A one-dimensional complex A₂B with contact forces

The real line holds two bosons A of mass 3 and charge −1 and one particle B of mass 1 and charge 3. H = Σpᵢ²/2mᵢ + Σgᵢⱼδ(xᵢ − xⱼ) over three pairs (ħ = 1), with the charges' products g(AA) = 1 and g(AB) = −3. Is A₂B stable, and where is the bottom E of its spectrum?

Decimal bounds, including those on the margin of stability, are rounded outwards (lower ones down, upper ones up). Percentages come from the printed bounds.

A pair of reduced mass μ has the cusp exp(−κ|x|), with κ = −μg: κ(AA) = −1 × 3/2 = −3/2 and κ(AB) = 3 × 3/4 = 9/4. So AB is bound at −½ × 9/4 × 3 = −27/8.

Hall–Post: the internal kinetic energy is the sum of the pairs' relative ones with weights (mᵢ + mⱼ)/7, and each weight divides that pair's energy. Dropping the AA repulsion leaves E ≥ −2 × (27/8)/(4/7) = −189/16 = −11.8125.

Barta: E is at least the least Hψ/ψ of any positive ψ. The product ψ of the three cusps cancels every δ, and decays in each gap at the rate a = Σκ of the pairs spanning it. With vᵢ = −∂ᵢ ln ψ/mᵢ, the two orderings up to reflection have
ordering | a | v | Hψ/ψ = −Σ½mv² | probability
AAB | 3/4, 9/2 | −1/4, −5/4, 9/2 | −3/32 − 75/32 − 81/8 = −201/16 | 1/4
ABA | 3/4, 3/4 | −1/4, 0, 1/4 | −3/32 − 3/32 = −3/16 | 3/4
The least value, in AAB, proves E ≥ −201/16 = −12.5625. The probabilities go as 1/Πa, halved for ABA with no separate mirror image, and averaging gives E ≤ −105/32 ≤ −3.2812.

The v need not be a gradient. Squaring ∂ᵢ + mᵢvᵢ proves E ≥ −max Σ½mv² whenever the separation speeds of two neighbours, before and after their exchange, add up to at least −2g: −2 for AA and 6 for AB. The optimum rounds to this, with v reversed and negated in mirror images.
ordering | v | Σ½mv²
AAB | −0.06, −1.06, 3.37 | 7.36925
ABA | −1.57, 0, 1.57 | 7.3947
In AAB, for instance, AA has 2 × (−1) = −2 and AB has 4.43 + 1.57 = 6 with ABA. Hence E ≥ −7.3947.

For an upper bound, let the rate in a gap depend freely on the two groups that it separates: a = 2.4 for A–AB and 3.9 for B–A₂.
ordering | probability | v | Σ½mv² | contacts Σga
AAB | 0.5517 | −0.8, −0.5, 3.9 | 8.940 | 2.4 − 11.7 = −9.3
ABA | 0.4483 | −0.8, 0, 0.8 | 1.920 | −7.2 − 7.2 = −14.4
The unrounded entries give E ≤ −5.7931, and sums of 3, 8 and 24 such functions, with identical particles told apart and then symmetrized, give −6.0812, −6.1570 and −6.1672 (0.83 s).

Against E ≤ −6.1672, relative gaps are 92% for Hall–Post, 104% for Barta and 20% for the unrounded v, whose bound is −7.3760 (6 ms). Dropping the AA repulsion lowers that to −8.126. Uncertified, the optimum's multipliers (and the trial state) give probability 0.736 (0.602) to AAB and 0.264 (0.398) to ABA, while ⟨δ⟩ is 0.14 (1.11) for AA and 2.48 (2.24) for AB.

Thresholds are −27/8 for A + AB and 0 for B + A₂. So A₂B is stable, by at least 2.7922 and at most 4.0010, against A + AB.